Bose–Hubbard model on the kagome bilayer at fixed chemical potential: moment bootstrap

Each site of the infinite kagome bilayer (one layer directly above the other) holds any number of bosons, n = b†b. A site has 4 in-plane bonds and 1 interlayer bond.
H = −Σ_in-plane (b_i†b_j + h.c.) − ½ Σ_interlayer (b_i†b_j + h.c.) + 4 Σ n_i(n_i − 1) − 2 Σ n_i.
Bound e, the lowest energy per site over all particle numbers.

Bounds and proved ranges are rounded outwards (lower ends down, upper ends up). Gaps come from the rounded bounds.

For a first lower bound, dropping (b_i − b_j)†(b_i − b_j) ≥ 0 from every bond leaves 4n(n − 1) − (13/2)n on each site. For n = 0, 1, 2, … this convex function starts 0, −13/2, −5, 9/2, so e ≥ −13/2.

Trial states give the upper bounds −3.956 from a mean-field product with ⟨n⟩ = 1.10 and |⟨b⟩| = 0.95; −4.003 from a product of clusters of 3 sites.

The bootstrap works with the moments of a large periodic lattice's ground state, which stays a ground state when averaged over the space group, complex conjugation and the global phase. Let 1 be a neighbour of site 0 across an in-plane bond and 2 be a neighbour across an interlayer bond, and average over the choices. Then
e = −2⟨n⟩ + 4⟨b†²b²⟩ − 4⟨b₀†b₁⟩ − ½⟨b₀†b₂⟩.
Minimizing this under constraints that the ground state obeys gives a lower bound. For any operators O, the matrix ⟨O†O′⟩ is positive (positivity), and ⟨[H, O]⟩ = 0 (stationarity). As no O can lower the energy, the matrix G(O, O′) = ½⟨O†[H, O′] + O′†[H, O]⟩ is positive too (stability). For example,
G(b, b) = 2⟨n⟩ − 8⟨b†²b²⟩ + 4⟨b₀†b₁⟩ + ½⟨b₀†b₂⟩
G(b†, b†) = −2 + 14⟨n⟩ + 8⟨b†²b²⟩ − 4⟨b₀†b₁⟩ − ½⟨b₀†b₂⟩
G(n, n) = 4⟨b₀†b₁⟩ + ½⟨b₀†b₂⟩
G(b², b²) = −4⟨b†²b²⟩ − 16⟨b†³b³⟩ + 8⟨b₀†²b₀b₁⟩ + ⟨b₀†²b₀b₂⟩
G(b†b², b†b²) = −6⟨b†²b²⟩ − 22⟨b†³b³⟩ − 8⟨b†⁴b⁴⟩ + 8⟨b₀†²b₀b₁⟩ + ⟨b₀†²b₀b₂⟩ + 4⟨b₀†³b₀²b₁⟩ + ½⟨b₀†³b₀²b₂⟩
G(b†², b†²) = 8 + 112⟨n⟩ + 100⟨b†²b²⟩ + 16⟨b†³b³⟩ − 16⟨b₀†b₁⟩ − 2⟨b₀†b₂⟩ − 8⟨b₀†²b₀b₁⟩ − ⟨b₀†²b₀b₂⟩
G(b, b†b²) = −6⟨b†²b²⟩ − 8⟨b†³b³⟩ + 4⟨b₀†²b₀b₁⟩ + ½⟨b₀†²b₀b₂⟩

The first rung is positivity for the operators 1, b₀², b₀³, and b, b† and n on site 0 and its 5 neighbours. Later rungs add stationarity and stability, which grow with the moments in use, and these groups of operators with their adjoints (not counting any that the first rung has):
hops (10 operators): b_i†b_j, n_j on bonds at site 0
far (24 operators): b within two steps
cubics (52 operators): b_i, n_i b_i, n_i b_j, b_i†b_j² on the hops' bonds
pairs (21 operators): b_i², b_i b_j there
quartics (31 operators): b_i†²b_i², b_i†²b_i b_j, n_i n_j there
integers: ⟨O†(n₀ − m)(n₀ − m − 1)O′⟩ is positive, for m = 0…3 and O of degree 2 or less
Each dual certificate is checked in interval arithmetic. Its residual is controlled by a priori bounds ⟨b†ᵏbᵏ⟩ ≤ 1.9, 1.5, 1.3, 1.3, … for k = 1, 2, …, which follow from G(bᵏ, bᵏ) ≥ 0.

Each row keeps the earlier constraints. Where there was a choice, the first column shows the gap that each candidate would leave, and the best was taken. Gaps to −4.003 are relative to the size of the best trial state's hopping energy, which is 4.11.
gap if added | added | moments | largest matrix | e ≥ | gap | seconds (other candidates excluded)
– | first rung | 13 | 7 | −6.891 | 70% | 0.03
– | stationarity and stability | 23 | 7 | −6.891 | 70% | 0.03
hops 15%, far 70%, cubics 16%, pairs 70%, quartics 51%, integers 61% | hops | 122 | 17 | −4.621 | 15% | 0.05
far 15%, cubics 9.7%, pairs 11%, quartics 8.4%, integers 15% | quartics | 300 | 48 | −4.349 | 8.4% | 0.2
far 8.4%, cubics 7.5%, pairs 8.3%, integers 8.2% | cubics | 804 | 48 | −4.313 | 7.5% | 2
far 5.7%, pairs 7.5%, integers 7.5% | far | 1121 | 48 | −4.239 | 5.7% | 5
pairs 5.7%, integers 5.7% | integers | 1121 | 48 | −4.238 | 5.7% | 4
– | pairs | 1121 | 48 | −4.235 | 5.6% | 5
The last rung has 106 stationarity equations. Its gap is 11% without stability, 8.0% without hops, 8.0% without cubics, 7.8%* without quartics, 7.4% without far, 5.7% without integers, 5.7% without pairs and 5.7% without stationarity. An asterisk means that the solver stalled short of the optimum, and the entry is the best that was certified with those constraints or some of them.

Some optimal moments of the first and last rungs follow. They are uncertified, and quantities at an optimum use their unrounded values. Extremizing a moment on the last rung, with the energy held below the best trial state's, proves a range for it. A dash marks a first-rung moment that isn't in e, or a range that wasn't calculated.
moment | first rung | last rung | proved range
⟨n⟩ | 1.31 | 1.12 | 1.01 to 1.22
⟨b†²b²⟩ | 0.41 | 0.56 | 0.38 to 0.70
⟨b₀†b₁⟩ | 1.31 | 0.94 | 0.77 to 1.02
⟨b₀†b₂⟩ | 1.312 | 0.912 | –
⟨n₀n₁⟩ | – | 1.182 | –
⟨b†³b³⟩ | – | 0.118 | –
At the last optimum, G(b, b†b²)² ≤ G(b, b) G(b†b², b†b²) reads 1.00² ≤ 2.01 × 1.60. The density is strictly between 1 and 2, which excludes a Mott insulator of integer filling. In all, −4.235 ≤ e ≤ −4.003. Fitted to the last rung's moments, the operator A ≈ b₀ + 0.9n₀b₀ − 0.34 Σ_in-plane b_j − 0.22 Σ_interlayer b_j + 0.044n₀ Σ_in-plane b_j + 0.0084n₀ Σ_interlayer b_j − 0.064 Σ_in-plane n_j b_j − 0.13 Σ_interlayer n_j b_j has ⟨A†A⟩ = 0.00027 before rounding, against 1.1 for its first term alone, so its square is a nearly tight constraint.

With stationarity, stability, hops, quartics and cubics added, at other chemical potentials:
coefficient of Σ n | e ≥ | trial state's e | ⟨n⟩
2 | −0.87 | −0.69 | 0.37 to 0.70
0 | −2.33 | −2.05 | 0.67 to 1.00
−4 | −6.83 | −6.47 | 1.19 to 1.53
−6 | −9.87 | −9.47 | 1.46 to 1.79